Two-electron density-matrix bounds for phosphole (C₄H₅P), (8e, 8o)

The model geometry is Cs, with these bond lengths in Å: C1–C2, C3–C4 1.35; C1–C4 1.44; C2–P, C3–P 1.80; C1–H1, C4–H5 1.08; C2–H2, C3–H4 1.08; P–H3 1.40. Angles: C3–P–C2 89°, H3–P–C2 97°, H2–C2–P 123°, H1–C1–C2 124°. Dihedrals: C3–P–C2–C1 7°, H2–C2–P–C3 −179°, H1–C1–C2–P 176°, H3–P–C2–C1 about 104°. H is the Coulomb Hamiltonian of 8 electrons in the 8 natural orbitals of a ¹A′ CASSCF/cc-pVDZ solution, with 18 inner orbitals (12 a′, 6 a″) kept full. This finite model is defined by its integrals in double precision, and its lower bounds say nothing about the continuum.

Orbitals (Cs labels; main atomic weights):
1 (a′): σ(C1–H1, C4–H5); C1/C4 2p 43%, H1/H5 1s 42%
2 (a″): σ(C1–H1, C4–H5); H1/H5 1s 45%, C1/C4 2p 37%
3 (a′): π(C–C); C1/C4 2p 67%, C2/C3 2p 32%
4 (a″): π(C1–C2, C3–C4); C2/C3 2p 67%, C1/C4 2p 32%
5 (a′): π*(C1–C2, C3–C4); C2/C3 2p 61%, C1/C4 2p 33%
6 (a″): π*(C–C); C1/C4 2p 68%, C2/C3 2p 32%
7 (a′): σ*(C1–H1, C4–H5); H1/H5 1s 55%, C1/C4 2p 25%
8 (a″): σ*(C1–H1, C4–H5); H1/H5 1s 53%, C1/C4 2p 26%

The determinant Φ with occupations |22220000⟩ lies at −495.0847 hartree. E is H's lowest singlet eigenvalue, in millihartree (mEh) from there, and −E will be called the correlation energy. How closely does each positivity condition bound E, and what does it forbid?

Energy bounds are rounded outwards (lower ones down, upper ones up). The gaps and percentages that follow come from the printed numbers, and are rounded down where marked ≥.

⟨H⟩ is linear in the one- and two-electron density matrices (the moments), so its minimum under conditions that every state obeys is a lower bound, here certified in interval arithmetic. The minimizing moments are called the optimum. With annihilators a, occupations n = a†a and their total N, ⟨B†B⟩ ≥ 0 for any linear combination B of monomials aa (D), a†a† (Q) or a†a (G). For aaa (T1) or a†aa (T2), the three-electron terms cancel in ⟨B†B + BB†⟩ ≥ 0. The moments are spin-invariant, and obey the sum rules ⟨X(N − 8)⟩ = ⟨XS_z⟩ = 0 for X = 1 or a†a. So the 8 electrons form 10 singlet and 18 triplet pairs, as do the 8 holes. The 580 distinct moments fill blocks of these sizes.
operators | A′ | A″
D, Q, spin 0 | 20 | 16
D, Q, spin 1 | 12 | 16
G, spin 0 | 32 | 32
G, spin 1 | 32 | 32
T1, spin 1/2 | 84 | 84
T1, spin 3/2 | 28 | 28
T2, spin 1/2 | 256 | 256
T2, spin 3/2 | 112 | 112

H couples Φ by V = 123 mEh to a function with occupations |22111100⟩ that lies Δ = 890 above it, so those two alone reach about Δ/2 − √(V² + Δ²/4) = −17. Full CI (900 ¹A′ functions) gives a state Ψ with the leading weights |22220000⟩ 0.899, |22111100⟩ 0.033, |22202000⟩ 0.028, |11220011⟩ 0.0072, |22022000⟩ 0.0063, |22020200⟩ 0.0058 and occupations 1.982, 1.981, 1.936, 1.893, 0.110, 0.062, 0.018, 0.018. Ψ proves E ≤ −91.1400 and is numerically exact, so a lower bound's gap to that is its own slack. Among cheaper upper bounds, CISD (81 functions) gives −85.2, CISDT (289 functions) gives −85.5 and CISDTQ (611 functions) gives −91.012.

In the ladder, Pauli caps each spin orbital at one electron. An eigenvalue is the least value of a condition's mean square over B with coefficients of norm 1, and the last column has those below −10⁻⁵ of the next two conditions, at each optimum.
conditions | E ≥ | gap | gap over −E | seconds | eigenvalues
D | −4422 | 4330.86 | 4752% | 0.3 | Q −3.0, G −12
D+Pauli | −2891 | 2799.86 | 3072% | 0.3 | Q −1.0, G −6.0
DQ | −678 | 586.86 | 644% | 0.3 | G −3.0, T1 −0.50
DG | −101.68 | 10.54 | 12% | 0.5 | Q −0.021, T1 −0.021
DQG | −98.59 | 7.45 | 8.2% | 0.6 | T1 −0.0085, T2 −0.014
DQG+T1 | −92.445 | 1.305 | 1.4% | 1.5 | T2 −0.0024
DQG+T2 | −91.2539 | 0.1139 | 0.12% | 8.0 | –
DQG+T1+T2 | −91.2538 | 0.1138 | 0.12% | 10 | –

D alone lets orbital 1 [σ(C1–H1, C4–H5)] hold 3.96 electrons, and Pauli closes 35% of the D gap.

The D+Pauli optimum violates Q, for example on orbitals 1, 2 [σ(C1–H1, C4–H5)]. For B = a†₁↑a†₂↓, B†B = (1−n₁↑)(1−n₂↓) = 1 − n₁↑ − n₂↓ + n₁↑n₂↓ has the mean 0.004 in Ψ, but −0.983 in that optimum. In all, Q closes 79% of the D+Pauli gap. Imposing this inequality alone gives E ≥ −2749, or 6.4% of the gain from Q. All of Q on these 2 orbitals gives E ≥ −1906, or 45% of that gain.

The DQ optimum violates G, for example on orbitals 2 [σ(C1–H1, C4–H5)], 4 [π(C1–C2, C3–C4)], 5 [π*(C1–C2, C3–C4)] and 7 [σ*(C1–H1, C4–H5)]. Take B₁ = a†₂↑a₄↓ and B₂ = a†₇↑a₅↓.
rounded mean of | Ψ | DQ
B₁†B₁ = (1−n₂↑)n₄↓ = n₄↓ − n₂↑n₄↓ | 0.009 | −0.202
B₂†B₂ = n₅↓(1−n₇↑) = n₅↓ − n₅↓n₇↑ | 0.054 | −0.240
B₁†B₂ = a†₄↓a₂↑a†₇↑a₅↓ = a†₄↓a†₇↑a₅↓a₂↑ | 0.000 | −1.209
The last column's −0.240 for B₂ is already impossible, and the cross term makes it worse. For B = B₁ + B₂, ⟨B†B⟩ = −0.202 − 0.240 − 2×1.209 = −2.860, against 0.063 in Ψ. In all, G closes 99% of the DQ gap. Imposing this 2×2 block alone gives E ≥ −676, or 0.3% of the gain from G. All of G on these 4 orbitals gives E ≥ −676, or 0.3% of that gain.

The DG optimum violates Q, for example on orbitals 3 [π(C–C)], 4 [π(C1–C2, C3–C4)], 5 [π*(C1–C2, C3–C4)] and 6 [π*(C–C)]. Take B₁ = a†₆↑a†₆↓, B₂ = a†₅↑a†₅↓, B₃ = a†₄↑a†₄↓ and B₄ = a†₃↑a†₃↓.
rounded mean of | Ψ | DG
B₁†B₁ = (1−n₆↑)(1−n₆↓) = 1 − n₆↑ − n₆↓ + n₆↑n₆↓ | 0.950 | 0.953
B₂†B₂ = (1−n₅↑)(1−n₅↓) = 1 − n₅↑ − n₅↓ + n₅↑n₅↓ | 0.927 | 0.928
B₃†B₃ = (1−n₄↑)(1−n₄↓) = 1 − n₄↑ − n₄↓ + n₄↑n₄↓ | 0.036 | 0.040
B₄†B₄ = (1−n₃↑)(1−n₃↓) = 1 − n₃↑ − n₃↓ + n₃↑n₃↓ | 0.014 | 0.016
B₁†B₂ = a₆↓a₆↑a†₅↑a†₅↓ = a†₅↑a†₅↓a₆↓a₆↑ | 0.018 | 0.023
B₁†B₃ = a₆↓a₆↑a†₄↑a†₄↓ = a†₄↑a†₄↓a₆↓a₆↑ | −0.071 | −0.075
B₁†B₄ = a₆↓a₆↑a†₃↑a†₃↓ = a†₃↑a†₃↓a₆↓a₆↑ | −0.080 | −0.110
B₂†B₃ = a₅↓a₅↑a†₄↑a†₄↓ = a†₄↑a†₄↓a₅↓a₅↑ | −0.166 | −0.189
B₂†B₄ = a₅↓a₅↑a†₃↑a†₃↓ = a†₃↑a†₃↓a₅↓a₅↑ | −0.079 | −0.085
B₃†B₄ = a₄↓a₄↑a†₃↑a†₃↓ = a†₃↑a†₃↓a₄↓a₄↑ | 0.019 | 0.012
For B = B₁ + B₂ + 4B₃ + 4B₄, the last column gives ⟨B†B⟩ = 0.953 + 0.928 + 16×0.040 + 16×0.016 + 2×0.023 − 8×0.075 − 8×0.110 − 8×0.189 − 8×0.085 + 32×0.012 = −0.465, against 0.153 in Ψ. In all, Q closes 29% of the DG gap. Imposing this 4×4 block alone gives E ≥ −101.51, or 5.5% of the gain from Q. All of Q on these 4 orbitals gives E ≥ −101.19, or 16% of that gain.

The DQG optimum violates T1, for example on orbitals 3 [π(C–C)], 4 [π(C1–C2, C3–C4)] and 5 [π*(C1–C2, C3–C4)]. Take B₁ = a₅↑a₄↓a₃↑ and B₂ = a₅↓a₄↑a₃↑ (braces are anticommutators).
rounded mean of | Ψ | DQG
{B₁†, B₁} = n₃↑n₄↓n₅↑ + (1−n₃↑)(1−n₄↓)(1−n₅↑) = 1 − n₃↑ − n₄↓ − n₅↑ + n₃↑n₄↓ + n₃↑n₅↑ + n₄↓n₅↑ | 0.011 | 0.002
{B₂†, B₂} = n₃↑n₄↑n₅↓ + (1−n₃↑)(1−n₄↑)(1−n₅↓) | 0.003 | 0.001
{B₁†, B₂} = [n₃↑ + (1−n₃↑)]a†₄↓a†₅↑a₅↓a₄↑ = a†₄↓a†₅↑a₅↓a₄↑ | 0.005 | 0.007
In the last column the cross term's size exceeds the Cauchy–Schwarz limit √(0.002×0.001) = 0.001. For B = B₁ − B₂, ⟨B†B + BB†⟩ = 0.002 + 0.001 − 2×0.007 = −0.011, against 0.004 in Ψ. In all, T1 closes 82% of the DQG gap. Imposing this 2×2 block alone gives E ≥ −98.29, or 4.9% of the gain from T1. All of T1 on these 3 orbitals gives E ≥ −98.26, or 5.4% of that gain.

The DQG optimum violates T2, for example on orbitals 3 [π(C–C)], 5 [π*(C1–C2, C3–C4)] and 6 [π*(C–C)]. Take B₁ = a†₃↓a₅↑a₃↑ and B₂ = a†₆↓a₆↑a₅↑.
rounded mean of | Ψ | DQG
{B₁†, B₁} = n₃↑(1−n₃↓)n₅↑ + (1−n₃↑)n₃↓(1−n₅↑) = n₃↓ − n₃↑n₃↓ + n₃↑n₅↑ − n₃↓n₅↑ | 0.012 | 0.002
{B₂†, B₂} = n₅↑n₆↑(1−n₆↓) + (1−n₅↑)(1−n₆↑)n₆↓ | 0.003 | 0.001
{B₁†, B₂} = −[n₅↑ + (1−n₅↑)]a†₃↑a†₆↓a₆↑a₃↓ = −a†₃↑a†₆↓a₆↑a₃↓ | −0.004 | −0.006
In the last column the cross term's size exceeds the Cauchy–Schwarz limit √(0.002×0.001) = 0.001. For B = B₁ + B₂, ⟨B†B + BB†⟩ = 0.002 + 0.001 − 2×0.006 = −0.009, against 0.007 in Ψ. In all, T2 closes 98% of the DQG gap. Imposing this 2×2 block alone gives E ≥ −98.31, or 3.8% of the gain from T2. All of T2 on these 3 orbitals gives E ≥ −97.98, or 8.3% of that gain.

The DQG+T1 optimum violates T2, for example on orbitals 1, 2 [σ(C1–H1, C4–H5)], 3 [π(C–C)], 4 [π(C1–C2, C3–C4)] and 5 [π*(C1–C2, C3–C4)]. Take B₁ = a†₅↓a₅↑a₄↑, B₂ = a†₂↓a₃↑a₁↑, B₃ = a†₁↓a₃↑a₂↑ and B₄ = a†₃↓a₄↑a₃↑, with {B₁†, B₂} = {B₁†, B₃} = 0.
rounded mean of | Ψ | DQG+T1
{B₁†, B₁} = n₄↑n₅↑(1−n₅↓) + (1−n₄↑)(1−n₅↑)n₅↓ = n₅↓ + n₄↑n₅↑ − n₄↑n₅↓ − n₅↑n₅↓ | 0.022528 | 0.022676
{B₂†, B₂} = n₁↑(1−n₂↓)n₃↑ + (1−n₁↑)n₂↓(1−n₃↑) | 0.004994 | 0.004711
{B₃†, B₃} = (1−n₁↓)n₂↑n₃↑ + n₁↓(1−n₂↑)(1−n₃↑) | 0.004303 | 0.004042
{B₄†, B₄} = n₃↑(1−n₃↓)n₄↑ + (1−n₃↑)n₃↓(1−n₄↑) | 0.003351 | 0.003639
{B₁†, B₄} = −[n₄↑ + (1−n₄↑)]a†₃↓a†₅↑a₅↓a₃↑ = −a†₃↓a†₅↑a₅↓a₃↑ | 0.006818 | 0.007450
{B₂†, B₃} = −[n₃↑ + (1−n₃↑)]a†₁↑a†₁↓a₂↓a₂↑ = −a†₁↑a†₁↓a₂↓a₂↑ | −0.004025 | −0.003865
{B₂†, B₄} = −[n₃↑ + (1−n₃↑)]a†₁↑a†₃↓a₄↑a₂↓ = −a†₁↑a†₃↓a₄↑a₂↓ | −0.000452 | −0.000529
{B₃†, B₄} = −[n₃↑ + (1−n₃↑)]a†₂↑a†₃↓a₄↑a₁↓ = −a†₂↑a†₃↓a₄↑a₁↓ | −0.000442 | −0.000616
For B = B₁ − 3B₂ − 3B₃ − 3B₄, the last column gives ⟨B†B + BB†⟩ = 0.022676 + 9×0.004711 + 9×0.004042 + 9×0.003639 − 6×0.007450 − 18×0.003865 − 18×0.000529 − 18×0.000616 = −0.000676, against 0.006910 in Ψ. In all, T2 closes 91% of the DQG+T1 gap. Imposing this 4×4 block alone gains next to nothing. All of T2 on these 5 orbitals gives E ≥ −92.439, or 0.5% of the gain from T2.

The optima's moments, here and above, are uncertified. In this selection, n with no arrow counts both spins, and S is an orbital's spin.
rounded mean of | Ψ | DQG+T1+T2 | DQG+T1 | DQG | DQ
n₁ | 1.982 | 1.982 | 1.982 | 1.980 | 1.000
n₂ | 1.981 | 1.981 | 1.979 | 1.978 | 1.000
n₃ | 1.936 | 1.935 | 1.935 | 1.932 | 1.000
n₄ | 1.893 | 1.893 | 1.891 | 1.884 | 1.000
n₅ | 0.110 | 0.110 | 0.114 | 0.116 | 1.000
n₆ | 0.062 | 0.062 | 0.062 | 0.068 | 1.000
n₇ | 0.018 | 0.018 | 0.019 | 0.020 | 1.000
n₈ | 0.018 | 0.018 | 0.018 | 0.021 | 1.000
a†₅↑a†₅↓a₄↓a₄↑ | −0.166 | −0.166 | −0.167 | −0.181 | 0.000
a†₆↑a†₆↓a₃↓a₃↑ | −0.080 | −0.079 | −0.079 | −0.104 | 0.000
a†₅↑a†₅↓a₃↓a₃↑ | −0.079 | −0.079 | −0.079 | −0.088 | 0.000
S₅·S₆ | −0.023 | −0.023 | −0.022 | −0.014 | 0.000
S₃·S₄ | −0.023 | −0.023 | −0.022 | −0.014 | 0.000

So −91.2538 ≤ E ≤ −91.1400. CISD provably holds at least 85.2/98.59 ≥ 86.4% of the correlation energy by DQG, and 85.2/91.2538 ≥ 93.3% by DQG+T1+T2.